A two-electron ZnSe quantum dot in a magnetic field

Two electrons move in a continuous plane with ħω₀ = 1 meV of parabolic confinement and a perpendicular field of 2 T. ZnSe is modelled by one band with m* = 0.16, dielectric constant 9 and |g*| = 1.1, taking 1 hartree = 27211.4 meV and μ_B = 0.057884 meV/T as exact. Is the ground state a singlet or a triplet?

Bounds on ε, on energies and on the fields at which levels change order are rounded outwards (lower ones down, upper ones up). Percentages come from the printed bounds.

In meV, ½ħω_c = 0.057884 × 2/0.16 = 0.723550, ħω = √(1² + 0.723550²) = 1.23431, and the effective hartree is 27211.4 × 0.16/9² = 53.7509. So the relative motion is p² + r²/4 + λ/r with λ = √(53.7509/1.23431) = 6.59904. If λ/r raises its lowest level of angular momentum m by ε, the energy is 1.23431(2 + m + ε) − 0.723550m, less 1.1 × 0.057884 × 2 = 0.12734 for the triplets of odd m. Only m ≥ 0 can win.

In the free state, Bazley gives ε ≥ min(λ/⟨r⟩, 2), and first order ε ≤ λ⟨r⟩/(2m + 1). The tangent 1/r ≥ 3/2a − r²/2a³ leaves an oscillator.
m | ⟨r⟩ | Bazley | a | tangent | first order
0 | √(π/2) | 2.000 | 2.5 | 3.9594 + 1(√0.1553 − 1), so 3.353 | 8.271
1 | (3/2)√(π/2) | 2.000 | 2.7 | 3.6661 + 2(√0.3295 − 1), so 2.814 | 4.136
2 | (15/8)√(π/2) | 2.000 | 2.9 | 3.4133 + 3(√0.4589 − 1), so 2.445 | 3.102
3 | (35/16)√(π/2) | 2.000 | 3.2 | 3.0933 + 4(√0.5972 − 1), so 2.184 | 2.585
4 | (315/128)√(π/2) | 2.000 | 3.5 | 2.8282 + 5(√0.6922 − 1), so 1.988 | 2.262

Now let f be that state times n powers of r. Rayleigh–Ritz gives upper bounds, and the inner projection λ/r ≥ λ|g⟩⟨g|r|g⟩⁻¹⟨g|, on the functions g = (free Hamiltonian − energy)f, gives lower ones.
m | at λ = 0 | simple bounds | n = 8
0 | 2.469 | [6.607, 12.678] | [7.45857, 7.45858]
1 | 2.852 | [6.325, 7.958] | [6.84592, 6.84593]
2 | 3.490 | [6.508, 7.319] | [6.85074, 6.85075]
3 | 3.874 | [6.569, 7.065] | [6.81009, 6.81010]
4 | 4.512 | [6.980, 7.304] | [7.14497, 7.14498]
The tangent at a = 3.7 puts m = 5 above 7.159 even with the Zeeman term, and rises by about 0.34 for each further m. So the ground state is the m = 3 triplet, with the m = 2 singlet 0.04064 to 0.04066 meV higher. Of the listed m, the simple bounds would leave m = 0, 1, 2, 3 and 4 open.

The first five m have these energies at other fields, where a higher m may lie lower.
B (T) | ħω | λ | m = 0 | m = 1 | m = 2 | m = 3 | m = 4
0 | √(1 + 0²) = 1.000 | 7.332 | [6.348, 6.349] | [6.527, 6.528] | [6.989, 6.990] | [7.621, 7.622] | [8.356, 8.357]
0.5 | √(1 + 0.18089²) = 1.0162 | 7.273 | [6.426, 6.427] | [6.397, 6.398] | [6.719, 6.720] | [7.151, 7.152] | [7.750, 7.751]
1 | √(1 + 0.361775²) = 1.06343 | 7.109 | [6.653, 6.654] | [6.423, 6.424] | [6.623, 6.624] | [6.878, 6.879] | [7.367, 7.368]
3 | √(1 + 1.085²) = 1.476 | 6.035 | [8.558, 8.559] | [7.585, 7.586] | [7.441, 7.442] | [7.163, 7.164] | [7.406, 7.407]
4 | √(1 + 1.447²) = 1.759 | 5.528 | [9.805, 9.806] | [8.487, 8.488] | [8.226, 8.227] | [7.747, 7.748] | [7.937, 7.938]
6 | √(1 + 2.171²) = 2.390 | 4.742 | [12.453, 12.454] | [10.479, 10.480] | [10.046, 10.047] | [9.230, 9.231] | [9.378, 9.379]

These selected pairs of levels provably change order:
m | n | between (T) | width/upper end | time
0 and 1 | 2 | not resolved | – | –
0 and 1 | 3 | 0.29 and 1.09 | 73% | 0.35 s
0 and 1 | 4 | 0.4255 and 0.4322 | 1.6% | 0.25 s
0 and 1 | 6 | 0.42853 and 0.42854 | 0.0023% | 0.19 s
1 and 3 | 8 | 1.91785 and 1.91786 | 0.00052% | 0.25 s
1 and 2 | 8 | 2.02863 and 2.02864 | 0.00049% | 0.26 s